Two-dimensional C⁴⁺, antisymmetric: a lower bound from the local energy, built term by term

Electrons 1 and 2 move in the xy plane around a fixed nucleus of charge 6. Their distances from it are a and b, and from each other u, and ∇ acts on the coordinates of both. E is the lowest level with orbital angular momentum 0 whose spatial wave function is antisymmetric in 1 and 2 and even under y → −y. In units of 1/6 bohr and 36 hartree
  H = −∇²/2 + V, with V = −1/a − 1/b + 1/(6u).
A large variational calculation gives E ≈ −2.16676 (computed), and the continuum for this symmetry starts at −2. The task is to prove a lower bound without a basis set.

Use Hylleraas's coordinates s = a + b, t = a − b and u. Let p = ab, and let c = (a² + b² − u²)/(2ab) be the cosine of the angle at the nucleus. So V = 1/(6u) − s/p, and the configurations are |t| ≤ u ≤ s. The lowest state is unique and has no nodes beyond those that its symmetry forces, so it is χ times a function of s, t and u that is even in t, where χ = st. As ∇²χ = 0, ∇²(χf) = χΔf, where Δf = ∇²f + 2∇χ·∇f/χ. Then
  |∇s|² = 2, |∇t|² = 2, |∇u|² = 2, ∇s·∇t = 0, ∇s·∇u = s(1 − c)/u, ∇t·∇u = t(1 + c)/u, Δs = 4/s + s/p, Δt = 4/t − t/p, Δu = 6/u.

The local energy of φ = χ exp(−S) is
  W = Hφ/φ = V + ΔS/2 − |∇S|²/2.
For any state ψ of this form, integration by parts gives ⟨ψ|H − W|ψ⟩ = ∫|∇ψ − ψ∇φ/φ|²/2 ≥ 0, so E ≥ inf W (Barta's inequality). Here S must be finite inside the region. It may have cusps, but no kink across a surface, which would add a delta function to W. W is concave in the coefficients of S, so optimizing them is a convex problem with one constraint for each configuration, and only a few constraints are active. Adding a multiple of f to S changes W at the rate Δf/2 − ∇S·∇f. It can raise the best bound by at most its coefficient times the sum of these rates, weighted by the active constraints' Lagrange multipliers. Limits are for ε → 0⁺. Where W diverges, the constraint is that its leading coefficient is not negative, and the rates are those of that coefficient. The rates use the printed coefficients. Multipliers and optimized values are only computed. The multipliers add up to 1, apart from those where W diverges, and negligible ones are left out. “Proved” means that W ≥ the bound, with its denominators cleared, was verified rigorously for all configurations by Bernstein subdivision. Proved bounds are rounded down, and the gaps and their percentages come from the bounds and E as printed.

Start with S = αs + βu, for which
  W = 2α/s + (18β + 1)/(6u) − α² − β² − αβs(1 − c)/u + (α − 2)s/(2p).
With β = 0 and α = 2, E ≥ −4 is proved, which leaves a gap of 1.8 to the computed E.
At the optimum, the active constraints are:
  (1) s = 2/ε, t = 1/ε, u = 1/ε (both far away, in line on the same side of the nucleus): W → −α² − β², multiplier 1
  (2) s = 2 + ε, t = 2, u = 2 (electron 2 at the nucleus, in line on the same side of the nucleus): εW → α − 2, multiplier 4

Each new term comes from a scan of simple ones, with constants sized from the variational wave function. Every candidate in turn is added, with all the coefficients roughly optimized, and one is picked by how much of the gap it closes, with a penalty for a long Δf. The other candidates shown are sampled afterwards, favouring those that gain, but leaving out any that beat it or nearly tie. Pairs of the candidates shown are tried too, though some may be skipped. A pair is kept only if it looks clearly better than those tried that include the term picked and have no tiny coefficient. The search also tries dropping a term that it added earlier, or changing any constant in it. These tries are reported only when they are adopted.

Round 1. About 110 candidates are tried for a term γf, including these:
  f = t²/s, Δf = 12/s − 3t²/(sp).
  f = u/(10 + s), Δf = 6/(u(10 + s)) − 2s(1 − c)/(u(10 + s)²) − 4u/(s(10 + s)²) − su/(p(10 + s)²) + 4u/(10 + s)³.
  f = ln(5 + a) + ln(5 + b), Δf = 1/(a(5 + a)) + 2/(s(5 + a)) + 2/(t(5 + a)) − 1/(5 + a)² + 1/(b(5 + b)) + 2/(s(5 + b)) − 2/(t(5 + b)) − 1/(5 + b)².
  f = u²/(5 + s)³, Δf = 16/(5 + s)³ − 12s(1 − c)/(5 + s)⁴ − 12u²/(s(5 + s)⁴) − 3su²/(p(5 + s)⁴) + 24u²/(5 + s)⁵.
  f = t²u/s², Δf = 2t²(3 + 4c)/(s²u) + 12u/s² + 4t²u/s⁴ − 4t²u/(s²p).
  f = ln(5 + t²), Δf = 12/(5 + t²) − 2t²/(p(5 + t²)) − 8t²/(5 + t²)².
With all the coefficients optimized again:
  f | rates at (1), (2) | weighted sum | best γ | bound
  t²/s | 1, −3 | −11 | −0.23 | −2.58
  u/(10 + s) | 0, −0.014 | −0.056 | no gain (meaning under about 1% of what is left to gain)
  ln(5 + a) + ln(5 + b) | 0, 0.2 | 0.8 | 13 | −2.44
  u²/(5 + s)³ | 0, −0.0050 | −0.02 | no gain
  t²u/s² | 1, −4 | −15 | −0.15 | −3.05
  ln(5 + t²) | 0, −0.44 | −1.8 | no gain
Keep ln(5 + a) + ln(5 + b), so that S = αs + βu + γ(ln(5 + a) + ln(5 + b)).
With γ = 13, β = 0 and α = −0.5, E ≥ −2.45 is proved, which leaves a gap of 0.28.
At the optimum, the active constraints are:
  (1) s = 4.25, t = 3.81, u = 4.04 (91° apart as seen from the nucleus): multiplier 0.76
  (2) s = 4.25, t = 3.82, u = 3.9 (50° apart as seen from the nucleus): multiplier 0.24

Round 2. About 110 candidates are tried for a term δf, including these:
  f = ln(100 + s² + t²), Δf = 8(400 + 3s² + 3t²)/(100 + s² + t²)².
  f = u²/(2 + s)³, Δf = 16/(2 + s)³ − 12s(1 − c)/(2 + s)⁴ − 12u²/(s(2 + s)⁴) − 3su²/(p(2 + s)⁴) + 24u²/(2 + s)⁵.
  f = ln(10 + s² + t²), Δf = 8(40 + 3s² + 3t²)/(10 + s² + t²)².
  f = t⁴/s³, Δf = 40t²/s³ + 12t⁴/s⁵ − 7t⁴/(s³p).
  f = ln(1 + s − u), Δf = 4/(s(1 + s − u)) − 6/(u(1 + s − u)) + s/(p(1 + s − u)) − 4/(1 + s − u)² + 2s(1 − c)/(u(1 + s − u)²).
With all the coefficients optimized again:
  f | rates at (1), (2) | weighted sum | best δ | bound
  ln(100 + s² + t²) | −0.014, −0.014 | −0.014 | −4.9 | −2.386
  u²/(2 + s)³ | 0.0025, 0.055 | 0.015 | 0.74 | −2.435
  ln(10 + s² + t²) | −0.093, −0.092 | −0.093 | −1.4 | −2.333
  t⁴/s³ | 2.6, 2.3 | 2.5 | 0.027 | −2.391
  ln(1 + s − u) | −0.41, −1.7 | −0.72 | −0.049 | −2.429
Keep ln(10 + s² + t²), so that S = αs + βu + γ(ln(5 + a) + ln(5 + b)) + δ ln(10 + s² + t²).
With δ = −1.4, γ = 8.4, β = 0 and α = 0.4, E ≥ −2.336 is proved, which leaves a gap of 0.17.
At the optimum, the active constraints are:
  (1) s = 8.13, t = 7.69, u = 7.71 (24° apart as seen from the nucleus): multiplier 0.55
  (2) s = 2.8, t = 2.32, u = 2.8 (in line on opposite sides of the nucleus): multiplier 0.42
  (3) s = 7.9, t = 7.45, u = 7.88 (155° apart as seen from the nucleus): multiplier 0.03

Round 3. Try other constants in the term ln(5 + a) + ln(5 + b), written as ln(k + a) + ln(k + b):
  k = 1: −2.747
  k = 2: −2.479
  k = 10: −2.295
  k = 30: −2.344
Keep k = 10, so that S = αs + βu + γ(ln(10 + a) + ln(10 + b)) + δ ln(10 + s² + t²).
With δ = −1.6, γ = 22, β = 0 and α = −0.15, E ≥ −2.297 is proved, which leaves a gap of 0.13.
At the optimum, the active constraints are:
  (1) s = 2.59, t = 2.1, u = 2.59 (in line on opposite sides of the nucleus): multiplier 0.37
  (2) s = 6.49, t = 6.04, u = 6.14 (55° apart as seen from the nucleus): multiplier 0.32
  (3) s = 6.49, t = 6.05, u = 6.06 (17° apart as seen from the nucleus): multiplier 0.2
  (4) s = 6.42, t = 5.98, u = 6.15 (76° apart as seen from the nucleus): multiplier 0.11

Round 4. About 100 candidates are tried for a term ηf, including these:
  f = ln(100 + s² + t²).
  f = u/(10 + s)², Δf = 6/(u(10 + s)²) − 4s(1 − c)/(u(10 + s)³) − 8u/(s(10 + s)³) − 2su/(p(10 + s)³) + 12u/(10 + s)⁴.
  f = ln(5 + u), Δf = 6/(u(5 + u)) − 2/(5 + u)².
  f = ln(2 + a) + ln(2 + b), Δf = 1/(a(2 + a)) + 2/(s(2 + a)) + 2/(t(2 + a)) − 1/(2 + a)² + 1/(b(2 + b)) + 2/(s(2 + b)) − 2/(t(2 + b)) − 1/(2 + b)².
  f = ln(30 + a²) + ln(30 + b²), Δf = 4/(30 + a²) + 4a/(s(30 + a²)) + 4a/(t(30 + a²)) − 4a²/(30 + a²)² + 4/(30 + b²) + 4b/(s(30 + b²)) − 4b/(t(30 + b²)) − 4b²/(30 + b²)².
  f = ln(1 + u), Δf = 6/(u(1 + u)) − 2/(1 + u)².
  f = ln(3 + a²) + ln(3 + b²), Δf = 4/(3 + a²) + 4a/(s(3 + a²)) + 4a/(t(3 + a²)) − 4a²/(3 + a²)² + 4/(3 + b²) + 4b/(s(3 + b²)) − 4b/(t(3 + b²)) − 4b²/(3 + b²)².
With all the coefficients optimized again:
  f | rates at (1), (2), (3), (4) | weighted sum | best η | bound
  ln(100 + s² + t²) | 0.046, −0.036, −0.035, −0.035 | −0.0054 | −1.8 | −2.287
  u/(10 + s)² | −0.012, 0.0036, 0.0067, 0.00093 | −0.0018 | −1.0 | −2.293
  ln(5 + u) | −0.24, 0.065, 0.14, 0.0058 | −0.039 | −0.063 | −2.293
  ln(2 + a) + ln(2 + b) | −0.078, −0.049, −0.027, −0.028 | −0.053 | −1.6 | −2.219
  ln(30 + a²) + ln(30 + b²) | 0.073, −0.029, −0.028, −0.028 | 0.0091 | 2.0 | −2.283
  ln(1 + u) | −0.55, 0.095, 0.21, 0.0020 | −0.13 | −0.019 | −2.293
  ln(3 + a²) + ln(3 + b²) | 0.37, 0.23, 0.23, 0.23 | 0.28 | 0.33 | −2.208
Keep ln(3 + a²) + ln(3 + b²), so that S = αs + βu + γ(ln(10 + a) + ln(10 + b)) + δ ln(10 + s² + t²) + η(ln(3 + a²) + ln(3 + b²)).
With η = 0.33, δ = −1.8, γ = 21, β = −0.002 and α = −0.098, E ≥ −2.21 is proved, which leaves a gap of 0.043.
At the optimum, the active constraints are:
  (1) s = 2.3, t = 0, u = 2.3 (in line on opposite sides of the nucleus): multiplier 0.48
  (2) s = 4.95, t = 4.71, u = 4.71 (in line on the same side of the nucleus): multiplier 0.39
  (3) s = 7.25, t = 6.19, u = 6.55 (69° apart as seen from the nucleus): multiplier 0.13

Round 5. About 100 candidates are tried for a term ζf, including these:
  f = t²/(s + u), Δf = 12/(s + u) − 2t²/(p(s + u)) − 4t²/(s(s + u)²) − 2t²(5 + 2c)/(u(s + u)²) − st²/(p(s + u)²) + 4st²(1 − c)/(u(s + u)³) + 8t²/(s + u)³.
  f = s², Δf = 12 + 2s²/p. It makes ε²W → −4ζ² at s = 1/ε + 2, t = 0, u = 2, so ζ = 0.
  f = ln(10 + a²) + ln(10 + b²), Δf = 2560(40 + s² + t²)²/((40 + s² + 2st + t²)²(40 + s² − 2st + t²)²).
  f = 1/(10 + s + u), Δf = −4/(s(10 + s + u)²) − 6/(u(10 + s + u)²) − s/(p(10 + s + u)²) + 8/(10 + s + u)³ + 4s(1 − c)/(u(10 + s + u)³).
  f = t²/(5 + t²), Δf = 12/(5 + t²) − 2t²/(p(5 + t²)) − 28t²/(5 + t²)² + 2t⁴/(p(5 + t²)²) + 16t⁴/(5 + t²)³.
  f = su²/(30 + s² + t²).
With all the coefficients optimized again:
  f | rates at (1), (2), (3) | weighted sum | best ζ | bound
  t²/(s + u) | 1.3, −3.2, 0.96 | −0.50 | −0.026 | −2.202
  ln(10 + a²) + ln(10 + b²) | 0.048, 0.051, −0.12 | 0.027 | 0.66 | −2.201
  1/(10 + s + u) | 0.015, −0.0090, 0.0025 | 0.0040 | 0.44 | −2.207
  t²/(5 + t²) | 1.2, −0.19, 0.0080 | 0.50 | 0.010 | −2.206
  su²/(30 + s² + t²) | −0.37, 1.6, −0.055 | 0.44 | 0.0048 | −2.207
Keep ln(10 + a²) + ln(10 + b²), so that S = αs + βu + γ(ln(10 + a) + ln(10 + b)) + δ ln(10 + s² + t²) + η(ln(3 + a²) + ln(3 + b²)) + ζ(ln(10 + a²) + ln(10 + b²)).
With ζ = 0.7, η = 0.25, δ = −2.03, γ = 25.2, β = −0.002 and α = −0.518, E ≥ −2.202 is proved, which leaves a gap of 0.035.
The search went further, but those steps are left out, as each gained little or was not proved.

In all, S = −0.518s − 0.002u + 25.2(ln(10 + a) + ln(10 + b)) − 2.03 ln(10 + s² + t²) + 0.25(ln(3 + a²) + ln(3 + b²)) + 0.7(ln(10 + a²) + ln(10 + b²))
gives E ≥ −2.202. The gap is 1.9% of the first one, and 21% of the binding energy. Optimized, all the terms give −2.201, and leaving out one that was added earlier would give:
  without ln(10 + a) + ln(10 + b): −4.00
  without ln(10 + s² + t²): −2.321
  without ln(3 + a²) + ln(3 + b²): −2.210